Building the Kantorovich potential of four atoms on 7 sites of a triangular lattice

A finite lattice model has four atoms, at most one per site. Along two unit vectors at 60°, the sites are A (2,0), B (1,1), C (0,2), D (1,2), E (2,2), F (0,3), G (1,3):

    A
   B
  C D E
   F G

The soft-core pair energy 200/(1 + r⁶/8) is rounded to w = 178, 46, 22, 5 at squared distances r² = 1, 3, 4, 7. The mean occupations are ρ = A 0.35, B 0.4, C 0.35, D 0.8, E 0.95, F 0.4, G 0.75. A plan is a mixture of configurations (lists of occupied sites) with these means, and V is the least mean repulsion of any plan. No quantum state with these occupations has less.

The pair energies are
    B   C   D   E   F   G
A 178  22  46  22   5   5
B     178 178  46  46  22
C         178  22 178  46
D             178 178 178
E                  46 178
F                     178

Given any potential u on the sites, call a configuration's repulsion minus its sum of u its net energy. If c is the lowest of the 35 net energies, averaging gives V ≥ c + Σ u_i ρ_i. Start from the Hartree potential Σ_{j≠i} w_ij ρ_j, rounded: u = A 142, B 346, C 348, D 523, E 328, F 402, G 409. The lowest is BEFG, with c = 516 − 346 − 328 − 402 − 409 = −969, so V ≥ −969 + 1507.45 = 538.45.

If every lowest configuration has at most k atoms in a set S, but ρ(S) > k, raising u on S by δ gains δ(ρ(S) − k), until a fuller configuration ties. Each step scans many sets for an S with a large gain. It lists the configurations that are lowest, then one that ties with them soonest and its present net energy.
1. S = DEG has ρ = 2.5 but gets 2 from BEFG. CDEG has 3 there, at 780 − 348 − 523 − 328 − 409 = −828, so δ = 141. Now u = (142, 346, 348, 664, 469, 402, 550), c = −1251, V ≥ 608.95.
2. S = ADF has ρ = 1.55 but gets 1 from BEFG, CDEG. ACDG has 2 there, at 475 − 142 − 348 − 664 − 550 = −1229, so δ = 22. Now u = (164, 346, 348, 686, 469, 424, 550), c = −1273, V ≥ 621.05.
3. S = ABCE has ρ = 2.05 but gets 2 from ACDG, BEFG, CDEG. ACEG has 3 there, at 295 − 164 − 348 − 469 − 550 = −1236, so δ = 37. Now u = (201, 383, 385, 686, 506, 424, 550), c = −1347, V ≥ 622.9.
4. S = ADEFG has ρ = 3.25 but gets 3 from ACDG, ACEG, BEFG, CDEG. ADEF has 4 there, at 475 − 201 − 686 − 506 − 424 = −1342, so δ = 5. Now u = (206, 383, 385, 691, 511, 429, 555), c = −1362, V ≥ 624.15.
5. S = ABDEG has ρ = 3.25 but gets 3 from ACDG, ACEG, ADEF, BEFG, CDEG. BDEG has 4 there, at 780 − 383 − 691 − 511 − 555 = −1360, so δ = 2. Now u = (208, 385, 385, 693, 513, 429, 557), c = −1368, V ≥ 624.65.

The lowest configurations can now be mixed into ρ, and such a plan attains the bound:
probability | configuration | repulsion | sum of u
0.25 | ADEF | 46 + 22 + 5 + 178 + 178 + 46 = 475 | 1843
0.25 | BDEG | 178 + 46 + 22 + 178 + 178 + 178 = 780 | 2148
0.25 | CDEG | 178 + 22 + 46 + 178 + 178 + 178 = 780 | 2148
0.15 | BEFG | 46 + 46 + 22 + 46 + 178 + 178 = 516 | 1884
0.05 | ACDG | 22 + 46 + 5 + 178 + 46 + 178 = 475 | 1843
0.05 | ACEG | 22 + 22 + 5 + 22 + 46 + 178 = 295 | 1663
Hence V = 0.25·475 + 0.25·780 + 0.25·780 + 0.15·516 + 0.05·475 + 0.05·295 = 624.65, which is 129.39 below the mean field, Σ_{i<j} w_ij ρ_i ρ_j ≈ 754.04. Relative to that 129.39, the gap was 67% initially, 12% after step 1, 1.4% after step 3 and 0.39% after step 4.